Choosing moments to bound the energy of a C₁₂H₁₂ non-Kekulé diradical with one hexagon in the Pariser–Parr–Pople model

The molecule is C₁₂H₁₂, with the SMILES [CH2]C(=C)c1ccc(C([CH2])=C)cc1. Its 12 carbons, numbered in that order, have one π orbital each, and the 12 bonds are 1–2–3, 4–5–6–7–8–9, 11–12, 2–4, 4–12, 7–11 and 8–10. The Hamiltonian is H = −t Σ hᵢⱼ + U Σ nᵢ↑nᵢ↓ + Σ Vᵢⱼ(nᵢ − 1)(nⱼ − 1), where hᵢⱼ = Σσ (c†ᵢσ cⱼσ + h.c.) hops along a bond. Here t = 2.4 eV and U = 11.26 eV. The geometry is idealized as flat, with bonds of 1.4 Å, regular rings, radial bonds from the rings and 120° angles in the chains; 1–2–4–5 and 6–7–8–10 are trans. The last sum has each pair of atoms once. At r Å apart, Vᵢⱼ is Ohno's form U/√(1 + (Ur/14.4)²) rounded to 0.01 eV, which at the shortest distances gives 7.59 eV at 1.40 Å, 5.25 eV at 2.425 Å and 4.68 eV at 2.80 Å.

E₀ is the lowest energy of this finite lattice model with 12 π electrons. Which of 11 families of constraints raise a lower bound on it most cheaply?

Bounds are rounded outwards (lower ones down, upper ones up), and in the table of candidates, shares between 1.5% and 2% are rounded down. Unless stated otherwise, gaps and percentages come from the printed numbers.

The Hückel levels are ±5.468, ±4.539, ±3.162, ±2.400, ±1.691 and 0 (twice) eV, so 12 free electrons leave an open shell, with two in the two orbitals at 0 eV, at a total of −34.52 eV. With the interaction, the best determinant found, which breaks spin symmetry with |n↑ − n↓| up to 0.67, gives E₀ ≤ −23.5684 eV, and a Lanczos vector of spin 0 over 853,776 determinants gives E₀ ≤ −24.9371 eV. Their difference, 1.3687 eV, serves as the correlation energy.

A ground state makes the matrix ⟨A†B⟩ positive semidefinite for A, B in any list of operators, and has ⟨A†(Σnᵢ − 12)⟩ = 0, so the least ⟨H⟩ under these conditions is a lower bound. The first list has 1, cᵢσ, nᵢ, nᵢ↑nᵢ↓, cᵢ↑cᵢ↓, the spins Sᵢ and their adjoints. Averaging over spin rotations, particle–hole conjugation and the four permutations of the atoms that preserve H leaves 105 unknown moments, and the bound is −34.5202 eV, which up to rounding is no better than dropping the interaction. No state has the optimal moments found. They make atom 2 empty, single and double with probabilities p₀ = 0.000, p₁ = 1.000 and p₂ = 0.000, for which Cauchy–Schwarz limits √(⟨h₁₂⟩² + ⟨h₂₃⟩² + ⟨h₂₄⟩²) to √(8p₁)(√p₀ + √p₂) = 0.00, yet they have √(1.320² + 1.320² + 0.706²) = 2.00.

At atom 2 the equations of motion are
  [c₂↑, H] = −2.4c₁↑ − 2.4c₃↑ − 2.4c₄↑ + 11.26n₂↓c₂↑ + φc₂↑,
  [n₂↓c₂↑, H] = 11.26n₂↓c₂↑ + φn₂↓c₂↑ − 2.4(n₂↓c₁↑ − S⁻₂c₁↓ + c†₁↓c₂↑c₂↓) − 2.4(n₂↓c₃↑ − S⁻₂c₃↓ + c†₃↓c₂↑c₂↓) − 2.4(n₂↓c₄↑ − S⁻₂c₄↓ + c†₄↓c₂↑c₂↓),
where φ = 7.59(n₁ − 1) + 7.59(n₃ − 1) + 7.59(n₄ − 1) + 5.25(n₅ − 1) + … is the potential of the other atoms.
They suggest some of these 11 candidates, each taken together with adjoints, spin-rotated images and i ↔ j:
- Hubbard operators: nᵢ↓cᵢ↑ on the 12 atoms
- bond hops: c†ᵢσ cⱼσ′ on the 12 bonds
- bond pairs: cᵢσ cⱼσ′ on the 12 bonds
- spin-dressed electrons: Sᶻᵢcⱼ↑ + S⁻ᵢcⱼ↓ on the 12 bonds
- charge-dressed electrons: nᵢcⱼ↑ on the 12 bonds
- pair-dressed holes: c†ⱼ↓cᵢ↑cᵢ↓ on the 12 bonds
- exchange operators: Sᵢ·Sⱼ on the 12 bonds
- spin-dressed Hubbard operators: Sᶻᵢ(nⱼ↓ − ½)cⱼ↑ + S⁻ᵢ(nⱼ↑ − ½)cⱼ↓ on the 12 bonds
- distant spin dressings: Sᶻᵢcₖ↑ + S⁻ᵢcₖ↓ on the 16 pairs i, k two bonds apart
- distant pair dressings: c†ₖ↓cᵢ↑cᵢ↓ on the 16 pairs i, k two bonds apart
- two-site density matrices: ρ ⪰ 0 on the 12 bonds

Each round tries every candidate left. The table gives the share of the remaining gap that it closes, and in brackets the moments that it adds. Of those that close at least 2% and a third of the round's largest share, the best per added moment is kept. A row ends when its family is kept. We stop after six rounds. Figures for sets whose bounds aren't printed use unrounded values.

candidate | round 1 | round 2 | round 3 | round 4 | round 5 | round 6
Hubbard operators | 47% (29)
bond hops | 80% (110) | 65% (110)
bond pairs | 26% (42) | 0% (42) | 13% (32)
spin-dressed electrons | 0% (71) | 13% (98) | 26% (93) | 34% (93)
charge-dressed electrons | 39% (71) | 52% (98) | 23% (93) | 19% (93) | 31% (144)
pair-dressed holes | 25% (64) | 1% (95) | 9% (85) | 9% (85) | 22% (144) | 17% (195)
exchange operators | 0% (52) | 0% (52) | 1% (86) | 0.1% (86) | 1% (78) | 0% (78)
spin-dressed Hubbard operators | 0% (79) | 1% (98) | 2% (98) | 1.9% (98) | 4% (146) | 2% (197)
distant spin dressings | 0% (106) | 17% (146) | 26% (146) | 21% (146) | 13% (218) | 20% (280)
distant pair dressings | 0% (115) | 16% (155) | 3% (155) | 5% (155) | 4% (234) | 7% (296)
two-site density matrices | 21% (4) | 8% (0) | 4% (0) | 1% (0) | 1.6% (0) | 0.1% (0)

round | added | moments | largest block | seconds for the kept set | E₀ ≥ | gap/correlation energy
1 | Hubbard operators | 134 | 8 | 0.1 | −29.9828 | 369%
2 | bond hops | 244 | 9 | 0.2 | −26.7098 | 130%
3 | bond pairs | 276 | 9 | 0.3 | −26.4775 | 113%
4 | spin-dressed electrons | 369 | 15 | 0.4 | −25.9545 | 74%
5 | charge-dressed electrons | 513 | 22 | 0.7 | −25.6358 | 51%
6 | pair-dressed holes | 708 | 29 | 1.3 | −25.5203 | 43%

The distant spin dressings work together with the Hubbard operators: they raise the bound by under 0.001 eV in round 1, but by 0.846 eV in round 2. Once the bond hops are in, the gain from charge-dressed electrons falls from 2.618 eV to 0.407 eV. Leaving one family out of the final set multiplies its gap by 1.27 (Hubbard operators), 2.7 (bond hops), 1.00 (bond pairs), 1.85 (spin-dressed electrons), 1.37 (charge-dressed electrons) and 1.20 (pair-dressed holes).

Here are some uncertified moments of the optima found, beside the symmetry-averaged trial state's. Some spin correlations are left out.

moment | round 1 | round 2 | round 6 | trial state
⟨n₁↑n₁↓⟩ | 0.090 | 0.102 | 0.106 | 0.111
⟨n₂↑n₂↓⟩ | 0.223 | 0.202 | 0.197 | 0.200
⟨n₄↑n₄↓⟩ | 0.227 | 0.197 | 0.201 | 0.209
⟨n₅↑n₅↓⟩ | 0.203 | 0.184 | 0.188 | 0.201
⟨h₁₂⟩ | 1.274 | 1.266 | 1.227 | 1.252
⟨h₂₄⟩ | 0.758 | 0.784 | 0.716 | 0.610
⟨h₄₅⟩ | 1.205 | 1.191 | 1.176 | 1.210
⟨h₅₆⟩ | 1.362 | 1.322 | 1.316 | 1.311
⟨S₁·S₂⟩ | – | – | −0.262 | −0.263
⟨S₂·S₄⟩ | – | – | −0.092 | −0.054
⟨S₄·S₅⟩ | – | – | −0.212 | −0.199
⟨S₅·S₆⟩ | – | – | −0.262 | −0.235

The mean occupations per one-electron orbital, each rounded on its own, are:

level | round 1 | round 2 | round 6 | trial state
−5.468 | 1.998 | 1.991 | 1.983 | 1.980
−4.539 | 1.994 | 1.988 | 1.963 | 1.958
−3.162 | 1.982 | 1.975 | 1.944 | 1.935
−2.400 | 1.980 | 1.948 | 1.923 | 1.941
−1.691 | 1.921 | 1.936 | 1.867 | 1.892
0.000 | 1.000 | 1.000 | 1.000 | 1.000
1.691 | 0.079 | 0.064 | 0.133 | 0.108
2.400 | 0.020 | 0.052 | 0.077 | 0.059
3.162 | 0.018 | 0.025 | 0.056 | 0.065
4.539 | 0.005 | 0.012 | 0.037 | 0.042
5.468 | 0.002 | 0.009 | 0.017 | 0.020

With the multipliers checked in interval arithmetic, the families kept give −25.5203 ≤ E₀ ≤ −24.9371 eV. For the plain Hubbard model on the same graph, in units of t, here is the bracket with the first list and Hubbard operators, and the share of it that one more family closes.

model | Hubbard, U = 1t | Hubbard, U = 2t | Hubbard, U = 4t
E₀ ≤ | −11.849 | −9.738 | −6.698
E₀ ≥ | −12.139 | −10.360 | −7.839
bond hops | 3% | 8% | 9%
bond pairs | 0% | 0% | 0%
spin-dressed electrons | 65% | 60% | 56%
charge-dressed electrons | 16% | 19% | 20%
pair-dressed holes | 12% | 10% | 7%
exchange operators | 0% | 0% | 0%
spin-dressed Hubbard operators | 14% | 20% | 28%
distant spin dressings | 64% | 50% | 31%
distant pair dressings | 18% | 7% | 2%
two-site density matrices | 0% | 0% | 0%